Closed-form bounds for dibenz[a,j]anthracene in the Hubbard model

The molecule is C₂₂H₁₄, with the SMILES c1ccc2c(c1)ccc1cc3ccc4ccccc4c3cc12. Its 22 carbons, numbered in that order, have one π orbital each, and the 26 bonds are 1–2–3–4–5–6, 7–8–…–22, 1–6, 4–22, 5–7, 9–22, 11–20 and 14–19. The Hamiltonian is H = −t Σ hᵢⱼ + U Σ nᵢ↑nᵢ↓, where hᵢⱼ = Σσ (c†ᵢσ cⱼσ + h.c.) hops along a bond. Here t = 1 and U = 4, so energies are in units of t.

We bracket E₀, the lowest energy of this finite lattice model with 22 π electrons, from the bond graph and its spectrum. Working figures are rounded, while bounds come from interval arithmetic.

Bounds are rounded outwards (lower ones down, upper ones up), and working figures to the nearest. Gaps and percentages come from the printed bounds, and a percentage after “at least” is rounded down.

The graph is bipartite, with the 11 atoms 1, 3, 5, 8, 10, 12, 14, 16, 18, 20 and 22 on one sublattice and 11 on the other, so by Lieb's theorem the ground state has spin 0. Its adjacency matrix A has no zero eigenvalues, and the eigenvalues are ±x, where y = x² solves y¹¹ − 26y¹⁰ + 287y⁹ − … − 144 = 0. So x = 2.52191, 2.30278, 1.94020, 1.61803, 1.51232, 1.30278, 1.25843, 1, 0.87351, 0.61803 and 0.49175. Dropping the repulsion gives E₀ ≥ −2Σx ≥ −30.880.

Langer and Mattis's bound splits H − 22 by spin, into two copies of Tσ + Σsᵢ(nᵢσ − ½), where Tσ is one spin's hopping and sᵢ = 2nᵢ,−σ − 1 = ±1 is conserved. With s the diagonal matrix of those signs, each is at least −½tr√(A² + 1 − (As + sA)). Changing sign on one sublattice reverses only the last term, so by concavity it can be dropped:
E₀ ≥ 22 − tr√(A² + 1) ≈ 22 − 2(2.71294 + 2.51054 + 2.18275 + 1.90211 + 1.81304 + 1.64233 + 1.60737 + 1.41421 + 1.32779 + 1.17557 + 1.11437) = −16.80604, and the certified bound is E₀ ≥ −16.807.

Counting closed walks avoids the eigenvalues. From tr A² = 52, Jensen's inequality gives E₀ ≥ 22 − 22√(26/11 + 1) ≥ −18.349. The graph has 26 bonds, 38 two-bond paths, 56 three-bond paths, eight three-armed stars and five 6-cycles, so tr A⁴ = 2×26 + 4×38 = 204 and tr A⁶ = 2×26 + 12×38 + 6×56 + 12×8 + 12×5 = 1000. The Gauss rule with these moments of y = x² has nodes at the roots of 223y² − 1424y + 1298, 1.1015 and 5.2841, with weights 15.3615 and 6.6385. It can only overestimate √(y + 1), whose fourth derivative is negative, so E₀ ≥ −16.911, which recovers 93% of the 1.542 that Jensen lost.

For upper bounds, let the two spins fill the negative levels of −A with opposite staggered potentials ±Δ. At Δ = 1.5, with ω = √(x² + Δ²), each eigenvalue ±x contributes −x²/ω to the hopping energy and Δ/ω to the total staggered moment.

x | eigenvalues | ω | x²/ω | Δ/ω
2.52191 | 2 | 2.9343 | 2.1675 | 0.5112
2.30278 | 2 | 2.7482 | 1.9296 | 0.5458
1.94020 | 2 | 2.4524 | 1.5350 | 0.6116
1.61803 | 2 | 2.2064 | 1.1866 | 0.6798
1.51232 | 2 | 2.1300 | 1.0738 | 0.7042
1.30278 | 2 | 1.9868 | 0.8543 | 0.7550
1.25843 | 2 | 1.9580 | 0.8088 | 0.7661
1.00000 | 2 | 1.8028 | 0.5547 | 0.8320
0.87351 | 2 | 1.7358 | 0.4396 | 0.8642
0.61803 | 2 | 1.6223 | 0.2354 | 0.9246
0.49175 | 2 | 1.5785 | 0.1532 | 0.9503

The hopping energy is −21.8770, and the moment per atom is m = 0.74044. Each atom's double occupancy is (1 − mᵢ²)/4, and uneven moments only lower the total, so this spin-density wave's repulsion is at most 22(1 − m²) ≈ 9.9385, and E₀ ≤ −11.938. A self-consistent unrestricted determinant reaches −11.972, with |n↑ − n↓| = 0.77 (6, 7, 8, 10, 12, 13, 15, 21), 0.76 (1, 2, 3, 16, 17, 18), 0.68 (4, 19, 20, 22) and 0.67 (5, 9, 11, 14) on the atoms in brackets.

A product of singlets puts the six-electron ground state on the hexagons {1, 2, 3, 4, 5, 6}, {9, 10, 11, 20, 21, 22} and {14, 15, 16, 17, 18, 19} (at most −3.6687 each) and the two-electron one on 7–8 and 12–13 (2 − √8 = −0.8284 each). The other six bonds average to zero, so E₀ ≤ −12.662.

With the product of singlets, −16.807 ≤ E₀ ≤ −12.662, a gap of 33% of that state's binding energy from separate atoms. A matrix-product state of bond dimension 200 reaches −14.597, so at least 46% of that gap is on the upper side. Redoing the closed-form constructions at other U, with Δ retuned (to 0, the free determinant, for U ≤ 2), gives:

U | E₀ ≥ | ≤ spin-density wave | ≤ product of singlets | gap to the best of these
0.5 | −28.285 | −28.129 | −25.356 | 0.55%
1 | −25.989 | −25.379 | −22.926 | 2.4%
2 | −22.176 | −19.879 | −18.700 | 12%
8 | −10.913 | −6.349 | −7.088 | 54%
16 | −6.153 | −3.230 | −3.673 | 68%